A Delsarte–Yudin test of the tensor product of simplices with 5 and 9 vertices as a ground state of 1/r² on S³¹

N = 45 classical particles lie on the unit sphere in ℝ³², and r is the chord between two. The energy E sums 1/r² over all 990 pairs, and E₀ is its minimum. The candidate is the tensor products of unit vectors to the vertices of regular simplices of 5 and 9 points.

Bounds are rounded outwards (lower ones down, upper ones up). Unlike other decimals, differences from a bound (also as percentages) use its printed value, and shares of the slack are rounded so that they add up.

Inner products multiply. Changing a factor contributes −1/4 and −1/8 respectively, in 4 and 8 ways.

With t = x·y = 1 − r²/2, a pair has f(t) = 1/(2 − 2t). The zonal polynomials of S³¹ are P₁ = t, P₂ = (32t² − 1)/31, P₃ = (34t³ − 3t)/31, P₄ = (408t⁴ − 68t² + 1)/341, P₅ = (456t⁵ − 120t³ + 5t)/341, … Decimals are calculated from unrounded values, and then rounded.
t | partners n | f | P₂ | P₃ | P₄ | P₅
−1/4 | 4 | 2/5 | 1/31 | 7/992 | −53/10912 | 23/43648
−1/8 | 8 | 4/9 | −1/62 | 79/7936 | 19/174592 | −1657/1396736
1/32 | 32 | 16/31 | −1/32 | −49/16384 | 359/131072 | 1877/4194304
So E/N = ½ Σ n f = 15116/1395. The candidate's structure factors S_k = 1 + Σ n P_k are S₁ = 0, S₂ = 0, S₃ = 16065/15872, S₄ = 1.0691, S₅ = 1.0069, so it's a 2-design. Any configuration's S_k are sums of squares, and for h = Σ c_k P_k,
2E/N = 45c₀ − h(1) + Σ n (f − h) + Σ_(k≥1) c_k S_k.
A bound needs h ≤ f and c₁, c₂, … ≥ 0.

Interpolating f at its own −1/4, −1/4, −1/8, −1/8, 1/32, 1/32 gives Newton coefficients 2/5, 8/25, 64/225, 512/2025, 16384/62775, 0.2694148, and h = 0.5168811 + 0.5471643 P₁ + (7004/12555) P₂ + 0.5177869 P₃ + (45056/118575) P₄ + 0.2014703 P₅. It proves E₀/N ≥ 10.2692, and misses the candidate by (c₃S₃ + c₄S₄ + c₅S₅)/2 ≈ 0.567.

In an ideal 2-design, the 44 partners would have Σt = −1, Σt² = 13/32. Radau quadrature puts them at −1 and the root of 1376t + 19, that is at −1, −0.0138, with weights 0.4, 43.6. Let h touch f nearby. The divided differences of f at −1, 0, 0 are
order 0: 1/4, 1/2, 1/2
order 1: 1/4, 1/2
order 2: 1/4
Newton's products expand as
t + 1 = 1 + P₁
(t + 1)t = 1/32 + P₁ + (31/32) P₂
So h = 65/128 + (1/2) P₁ + (31/128) P₂. The slack f − h = (1/4)(t + 1)t²/(1 − t) is nonnegative on [−1, 1). Hence E₀/N ≥ (45c₀ − h(1))/2 = (45 × 65/128 − 5/4)/2, and
10.8007 ≤ E₀/N ≤ 10.8359.

These bounds differ by 0.0352, which is 6.5% of the 0.543 saved over random positions. Of the slack, 53.5% comes from t = −1/4, 34.7% from t = −1/8 and 11.8% from t = 1/32. The candidate is not a ground state: numerical descent reaches a verified E/N ≤ 10.8223, which is below the candidate's E/N by 0.0135, or 38% of the gap. So 10.8007 ≤ E₀/N ≤ 10.8223.

Lower degrees give 10.755 (degree 1, contacts at −0.023).